Three polarized electrons on a sphere around a monopole

Three polarized electrons move on a continuous sphere of radius R = 2 bohr, pierced evenly by ten flux quanta (all Landau levels, no Zeeman term). In units of R and ħ²/mR², and with kinetic momenta π, H = Σ½πᵢ² + ΣV over three pairs, with V = 2/r along the chord r. E is the lowest level with L = 8.

Bounds are rounded outwards (lower ones down, upper ones up). Gaps come from the printed numbers.

Shells l = 5, 6, 7, 8, … have energies 2.5, 8.5, 15.5, 23.5, … This symmetry first occurs in the configuration (5)³, and has 1, 4, 5, 5, 1, 11, 5, … multiplets at kinetic energies 7.5, 13.5, 19.5, 20.5, 25.5, 26.5, 28.5, … So r ≤ 2 gives E ≥ 7.5 + 3 × 1 = 10.5.

In Legendre polynomials 1/r = ΣPₖ and r = 4/3 − (4/5)P₁ − (4/21)P₂ − (4/45)P₃ − (4/77)P₄ − … By exchange symmetry and angular momentum J, that state and the first of some other symmetries have these numbers of pairs.
pair | J | ⟨1/r⟩ = ⟨P₀⟩ + ⟨P₁⟩ + … | ⟨r⟩ | L = 8 | L = 7 | L = 5 | L = 3
(5)², antisymmetric | 1 | 1 − 29/36 + 27/52 − 24/91 + 4/39 + … = 1265/2394 | 2750/1449 | 0 | 0 | 26/55 | 0
(5)², antisymmetric | 3 | 1 − 2/3 + 44/169 − 129/8281 − 23/507 + … ≈ 0.55334 | 1.8201 | 133/143 | 85/143 | 672/715 | 4/11
(5)², antisymmetric | 5 | 1 − 5/12 − 55/676 + 180/1183 − 20/507 + … ≈ 0.60877 | 1.6710 | 2/13 | 14/13 | 15/26 | 25/13
(5)², antisymmetric | 7 | 1 − 1/18 − 99/338 + 24/1183 + 32/507 + … ≈ 0.72946 | 1.4286 | 1875/2431 | 931/2431 | 2/143 | 102/143
(5)², antisymmetric | 9 | 1 + 5/12 − 45/676 − 180/1183 − 12/169 + … ≈ 1.1080 | 1.0305 | 253/221 | 209/221 | 285/286 | 0
For L = 8, first order is 7.5 + 2 × (0.5146 + 0.0937 + 0.5626 + 1.2684), so E ≤ 12.379. Bazley's V ≥ Π(ΠV⁻¹Π)⁻¹Π, with Π projecting on this configuration, puts 1/⟨r⟩ for ⟨1/r⟩, giving 7.5 + 2 × (0.5110 + 0.0921 + 0.5399 + 1.1109) ≈ 12.008. The untouched levels start at 13.5, so E ≥ 12.007.

Projecting V + c on all products under a kinetic cut leaves the others above cut − 3c. For example 1/(V + 17) ≈ 0.0531 − 0.00449P₁ − 0.00371P₂ − 0.00316P₃ − … Against Rayleigh–Ritz there, relative to the Coulomb shift 4.78:
cut | multiplets | c | lower | upper | gap | time
19.5 | 5 | 2.4 | 12.232 | 12.305 | 1.5% | 30 ms
26.5 | 16 | 4.7 | 12.258 | 12.284 | 0.54% | 60 ms
34.5 | 44 | 7.4 | 12.268 | 12.279 | 0.23% | 0.17 s
47.5 | 96 | 11.7 | 12.2722 | 12.2772 | 0.10% | 0.61 s
63.5 | 211 | 17 | 12.2739 | 12.2765 | 0.054% | 2.0 s
At the last cut c = 0 would give 12.2684. Altogether 12.2739 ≤ E ≤ 12.2765. In the trial state's main configurations, the projected (and trial) state has weight 0.987 (0.987) in (5)³, 0.011 (0.011) in (5)²(6) and 0.001 (0.001) in (5)(6)², and its pairs average P₁ ≈ −0.117 (−0.118), P₂ ≈ −0.027 (−0.028) and P₃ ≈ −0.070 (−0.070).

The same method encloses those other symmetries' lowest levels.
symmetry | first in | first order | lowest level | against E
L = 7 | (5)³ | 7.5 + 2 × (0.3289 + 0.6556 + 0.2794 + 1.0478) ≈ 12.123 | [12.0260, 12.0297] | 0.2442 to 0.2505 below
L = 5 | (5)³ | 7.5 + 2 × (0.2498 + 0.5201 + 0.3512 + 0.0102 + 1.1041) ≈ 11.971 | [11.8773, 11.8815] | 0.3924 to 0.3992 below
L = 3 | (5)³ | 7.5 + 2 × (0.2012 + 1.1707 + 0.5203) ≈ 11.284 | [11.27587, 11.27595] | 0.99795 to 1.00063 below